Bounds on the magnetization curve of the mixed-spin (1, 3/2) Heisenberg antiferromagnet on the three-dimensional Lieb lattice

Spins 1 (A sites) and 3/2 (B sites) sit on the infinite three-dimensional Lieb lattice (a simple cubic lattice with an extra site on every bond). Its 3D cell has four sites (A, B1 to B3), and B1(0,1,0) is B1 shifted by (0,1,0) cells. Each cell's six bonds are equivalent, with J = 1: A–B1, A–B1(0,1,0), A–B2, A–B2(0,0,1), A–B3, A–B3(−1,0,0).
H = Σ J Sᵢ·Sⱼ − h Σ Sᶻᵢ counts each bond once, with ħ = 1. Bound the ground-state energy per site e at every h ≥ 0, and the field h* at which all spins become polarized.

Decimal bounds and ranges are rounded outwards (lower ends down, upper ends up). Gaps come from the rounded bounds.

Let c be the mean of ⟨S·S⟩ over the bonds, and m that of ⟨Sᶻ⟩, which by site letter is m = (1/4)m(A) + (3/4)m(B). Then e = (3/2)c − hm. A piece with total spin T has Tᶻ ≤ T, so any rising line under its levels, plotted against T, is an operator inequality in Tᶻ. Averaged over the piece's symmetry copies, it holds for these means in any state. S₁, S₂, … are a piece's spins as listed, and a sum of spins shares its letter with its quantum number.

The bond A–B1 has levels −5/2, −1, 3/2 at T = 1/2, 3/2, 5/2, so c ≥ max[−5/2, (3/2)m(A) + (3/2)m(B) − 13/4, (5/2)m(A) + (5/2)m(B) − 19/4].
(a) On the six-arm star {A, B1, B2, B3, B1(0,1,0), B2(0,0,1), B3(−1,0,0)}, K = S₂+…+S₇ and T = S₁+K give S₁·K = (1/2)T(T+1) − (1/2)K(K+1) − 1. Its lowest level for each T is −2, −3, −4, −5, −6, −7, −8, −9, −10, −1, 9 at T = 0, 1, 2, 3, 4, 5, 6, 7, 8, 9, 10, and Tᶻ averages to m(A) + 6m(B). So
  6c ≥ max[−10, 9m(A) + 54m(B) − 82, 10m(A) + 60m(B) − 91].

Minimizing e under these, with c ≤ 3/2, |m(A)| ≤ 1 and |m(B)| ≤ 3/2, gives a broken line:
h | optimal c | optimal m(A), m(B) | e ≥
0 to 9 | −5/3 | −1/3, 25/18 | −5/2 − (23/24)h
9 to 225/19 | −1 | 1/9, 25/18 | −3/2 − (77/72)h
225/19 to 25/2 | −1/6 | 2/5, 43/30 | −1/4 − (47/40)h
above 25/2 | 3/2 | 1, 3/2 | 9/4 − (11/8)h
As e is concave in h, and its slope is at least −11/8, only the corners need proof, each by a positive combination of the inequalities:
  h = 0: e = (3/2)c ≥ −5/2
  h = 9: e = (9/20)(2c − 3m(A) − 3m(B)) + (3/10)(2c − 3m(A) − 18m(B)) ≥ −117/40 − 41/5 = −89/8
  h = 225/19: e = (27/76)(2c − 5m(A) − 5m(B)) + (15/38)(2c − 3m(A) − 18m(B)) ≥ −27/8 − 205/19 = −2153/152
  h = 25/2: e = (3/8)(2c − 5m(A) − 5m(B)) + (1/4)(3c − 5m(A) − 30m(B)) ≥ −57/16 − 91/8 = −239/16

Trial states give upper bounds. In the cone state the spins have azimuth 0° at A, 180° at B1, 180° at B2, 180° at B3 in every cell, and one polar angle θ. So e ≤ −(9/4) sin²θ + (9/4) cos²θ − (11/8)h cos θ, which is least at cos θ = (11/72)h, up to 1.
State 1 has A down and the rest up: c = −3/2 and m = 7/8, so e ≤ −9/4 − (7/8)h.
State 2 has all spins up: c = 3/2 and m = 11/8, so e ≤ 9/4 − (11/8)h.

The pieces are added one at a time below. Gaps are relative to 2.250, the size of the trial energy at h = 0. The last column is what the inequalities allow once e is at most the trial energy, before that is rounded.
h | e ≥ from bonds | with (a) | e ≤ | gap | m over its saturated value
0 | −3.750 | −2.500 | −2.250 (state 1) | 11% | ≤ 0.72
2 | −5.500 | −4.417 | −4.000 (state 1) | 19% | 0.54 to 0.75
4 | −7.250 | −6.334 | −5.750 (state 1) | 26% | 0.59 to 0.79
6 | −9.000 | −8.250 | −7.500 (state 1) | 33% | 0.60 to 0.83
8 | −10.750 | −10.167 | −9.250 (state 1) | 41% | 0.61 to 0.92
10 | −12.750 | −12.195 | −11.500 (state 2) | 31% | 0.65 to 1.00
12 | −15.000 | −14.350 | −14.250 (state 2) | 4.4% | 0.75 to 1.00

Above h = 25/2 the lower bound equals the polarized state's energy, so h* ≤ 25/2. The cone is lower than that state up to h = 72/11. Small tilts εu, with u = 9, −2, −2, −2 on A, B1, B2, B3, do better. As Σ(uᵢ − uⱼ)² is 726, they change a cell's energy by ε²/2 times hΣSᵢuᵢ² − ΣJSᵢSⱼ(uᵢ − uⱼ)² = 99h − 1089, which is negative for h < 11. So 11.000 ≤ h* ≤ 12.500.